The order of levels in a quartic potential with a 1/r⁴ core in three dimensions

(a) A particle in three dimensions has H = −∇² + V with V = 2r⁴ + 1/r⁴ (ħ²/2m = 1). Let E(n, ℓ) be the level with n radial nodes and angular momentum ℓ ≥ 0. Place E(1, 0) among the nodeless levels E(0, ℓ).
(b) Place E(1, 1) among the nodeless levels E(0, ℓ). The rest is as in (a).

Bounds are rounded outwards (lower ones down, upper ones up). Percentages come from the rounded numbers as printed.

(a) Sector ℓ = 0. Here ∇²ψ = ψ″ + 2ψ′/r, with weight r². The isotonic potential V₀ = 100r²/9 + 70/(9r²) has levels eₙ = (10/3)(4n + 23/3). Since
  r⁴(V − V₀ + 73/4) = 2r⁸ − 100r⁶/9 + 73r⁴/4 − 70r²/9 + 1 = 2(r⁴ − 25r²/9 + 7/10)² + 29r⁴/1620 + 1/50 ≥ 0
min–max gives E(1, 0) ≥ 350/9 − 73/4 = 743/36.

Take φ = r^(5/2) e^(−7r²/4) and the orthogonal χ = (r² − 8/7)φ. Matrix elements are taken as (g, Hh) = ∫(g′h′ + Vgh). Averaging over the normalized φ², ⟨rⁿ⁺²⟩/⟨rⁿ⟩ = (n + 8)/7, so ⟨1/r⁴⟩ = 49/24, ⟨1/r²⟩ = 7/6, ⟨r²⟩ = 8/7, ⟨r⁴⟩ = 80/49, ⟨r⁶⟩ = 960/343 and ⟨r⁸⟩ = 1920/343. Then
  (φ, Hφ) = ⟨2r⁴ + 49r²/4 − 35/2 + 25/(4r²) + 1/r⁴⟩ = 160/49 + 14 − 35/2 + 175/24 + 49/24 = 2675/294
  (φ, Hχ) = ⟨2r⁶ + 279r⁴/28 − 77r²/2 + 125/4 − 43/(7r²) − 8/(7r⁴)⟩ = 1920/343 + 5580/343 − 44 + 125/4 − 43/6 − 7/3 = −527/1372
  (χ, Hχ) = ⟨2r⁸ + 215r⁶/28 − 5575r⁴/98 + 369r²/4 − 333/7 + 288/(49r²) + 64/(49r⁴)⟩ = 3840/343 + 51600/2401 − 223000/2401 + 738/7 − 333/7 + 48/7 + 8/3 = 51785/7203
  ‖χ‖² = ⟨r⁴ − 16r²/7 + 64/49⟩ = 80/49 − 128/49 + 64/49 = 16/49
The Ritz values solve (E − 2675/294)(E − 51785/2352) = 277729/614656, so E(0, 0) ≤ 3485/224 − √((30385/4704)² + 277729/614656) < 9.07 and E(1, 0) ≤ 3485/224 + √((30385/4704)² + 277729/614656) < 22.06.

Sector ℓ = 3, where ψ = r³f(r) times a harmonic and the weight is r⁸. Take f = φ = r e^(−3r²/2), so that f′/φ = 1/r − 3r. Averaging over the normalized φ², ⟨rⁿ⁺²⟩/⟨rⁿ⟩ = (n + 11)/6, so ⟨1/r⁴⟩ = 4/7, ⟨1/r²⟩ = 2/3, ⟨r²⟩ = 11/6 and ⟨r⁴⟩ = 143/36. Then
  kinetic = ⟨9r² − 6 + 1/r²⟩ = 33/2 − 6 + 2/3 = 67/6
  potential = ⟨2r⁴ + 1/r⁴⟩ = 143/18 + 4/7 = 1073/126
and E(0, 3) ≤ 67/6 + 1073/126 = 1240/63 < 19.69.

Sector ℓ = 4, where ψ = r⁴f(r) times a harmonic and the weight is r¹⁰. Here H ≥ inf U with U = V + div W − W² and div W = W′ + 10W/r. For W = 3r,
  div W = 33 and W² = 9r²
  U = 2r⁴ − 9r² + 33 + 1/r⁴
  r⁴(U − 183/8) = 2r⁸ − 9r⁶ + 81r⁴/8 + 1 = 2r⁴(r² − 9/4)² + 1 ≥ 0
so E(0, 4) ≥ 183/8 > 22.87.

So E(0, 3) < E(1, 0) < E(0, 4), with 20.63 ≤ E(1, 0) ≤ 22.06, a width of 11% of its numerical height above E(0, 0). Numerically (uncertified), E(1, 0) ≈ 21.905, E(0, 0) ≈ 9.026, E(0, 3) ≈ 19.515 and E(0, 4) ≈ 24.795.

(b) Sector ℓ = 1. Writing ψ = rYf(r), with Y a spherical harmonic, makes f a radial function in 5 dimensions, with ∇²f = f″ + 4f′/r and weight r⁴. Let ξ = P exp(−∫W dr) have one node. States that vanish at ξ's node form a subspace of codimension one, on which Barta's argument works on each side, so E(1, 1) ≥ inf U with U = Hξ/ξ = V + div W − W² + (2WP′ − ∇²P)/P and div W = W′ + 4W/r. W is chosen to cancel the pole, and primes mean d/dr. Take P = r² − 5/4 and W = 10r/3 − 5/(3r). Then
  2WP′ − ∇²P = 40r²/3 − 50/3 = (40/3)(r² − 5/4)
  V + div W − W² = 2r⁴ − 100r²/9 + 250/9 − 70/(9r²) + 1/r⁴
  U = 2r⁴ − 100r²/9 + 370/9 − 70/(9r²) + 1/r⁴
  r⁴(U − 183/8) = 2r⁸ − 100r⁶/9 + 1313r⁴/72 − 70r²/9 + 1 = 2(r⁴ − 25r²/9 + 7/10)² + 13r⁴/3240 + 1/50 ≥ 0
so E(1, 1) ≥ 183/8 > 22.87.

Take φ = r² e^(−7r²/4) and the orthogonal χ = (r² − 9/7)φ. Averaging over the normalized φ², ⟨rⁿ⁺²⟩/⟨rⁿ⟩ = (n + 9)/7, so ⟨1/r⁴⟩ = 7/5, ⟨1/r²⟩ = 1, ⟨r²⟩ = 9/7, ⟨r⁴⟩ = 99/49, ⟨r⁶⟩ = 1287/343 and ⟨r⁸⟩ = 19305/2401. Then
  (φ, Hφ) = ⟨2r⁴ + 49r²/4 − 14 + 4/r² + 1/r⁴⟩ = 198/49 + 63/4 − 14 + 4 + 7/5 = 10967/980
  (φ, Hχ) = ⟨2r⁶ + 271r⁴/28 − 147r²/4 + 26 − 29/(7r²) − 9/(7r⁴)⟩ = 2574/343 + 26829/1372 − 189/4 + 26 − 29/7 − 9/5 = −459/3430
  (χ, Hχ) = ⟨2r⁸ + 199r⁶/28 − 5507r⁴/98 + 361r²/4 − 299/7 + 198/(49r²) + 81/(49r⁴)⟩ = 38610/2401 + 256113/9604 − 545193/4802 + 3249/28 − 299/7 + 198/49 + 81/35 = 30493/3430
  ‖χ‖² = ⟨r⁴ − 18r²/7 + 81/49⟩ = 99/49 − 162/49 + 81/49 = 18/49
The Ritz values solve (E − 10967/980)(E − 30493/1260) = 23409/480200, so E(0, 1) ≤ 156077/8820 − √((28687/4410)² + 23409/480200) < 11.19 and E(1, 1) ≤ 156077/8820 + √((28687/4410)² + 23409/480200) < 24.21.

Sector ℓ = 3, where ψ = r³f(r) times a harmonic and the weight is r⁸. Take f = φ = r e^(−3r²/2), so that f′/φ = 1/r − 3r. Averaging over the normalized φ², ⟨rⁿ⁺²⟩/⟨rⁿ⟩ = (n + 11)/6, so ⟨1/r⁴⟩ = 4/7, ⟨1/r²⟩ = 2/3, ⟨r²⟩ = 11/6 and ⟨r⁴⟩ = 143/36. Then
  kinetic = ⟨9r² − 6 + 1/r²⟩ = 33/2 − 6 + 2/3 = 67/6
  potential = ⟨2r⁴ + 1/r⁴⟩ = 143/18 + 4/7 = 1073/126
and E(0, 3) ≤ 67/6 + 1073/126 = 1240/63 < 19.69.

Sector ℓ = 5, where ψ = r⁵f(r) times a harmonic and the weight is r¹². Here H ≥ inf U with U = V + div W − W² and div W = W′ + 12W/r. For W = 3r,
  div W = 39 and W² = 9r²
  U = 2r⁴ − 9r² + 39 + 1/r⁴
  r⁴(U − 231/8) = 2r⁸ − 9r⁶ + 81r⁴/8 + 1 = 2r⁴(r² − 9/4)² + 1 ≥ 0
so E(0, 5) ≥ 231/8 > 28.87.

So E(0, 3) < E(1, 1) < E(0, 5), with 22.87 ≤ E(1, 1) ≤ 24.21, a width of 10% of its numerical height above E(0, 1). These bounds don't place E(0, 4). Numerically (uncertified), E(1, 1) ≈ 24.129, E(0, 1) ≈ 11.150, E(0, 3) ≈ 19.515, E(0, 4) ≈ 24.795 and E(0, 5) ≈ 30.509.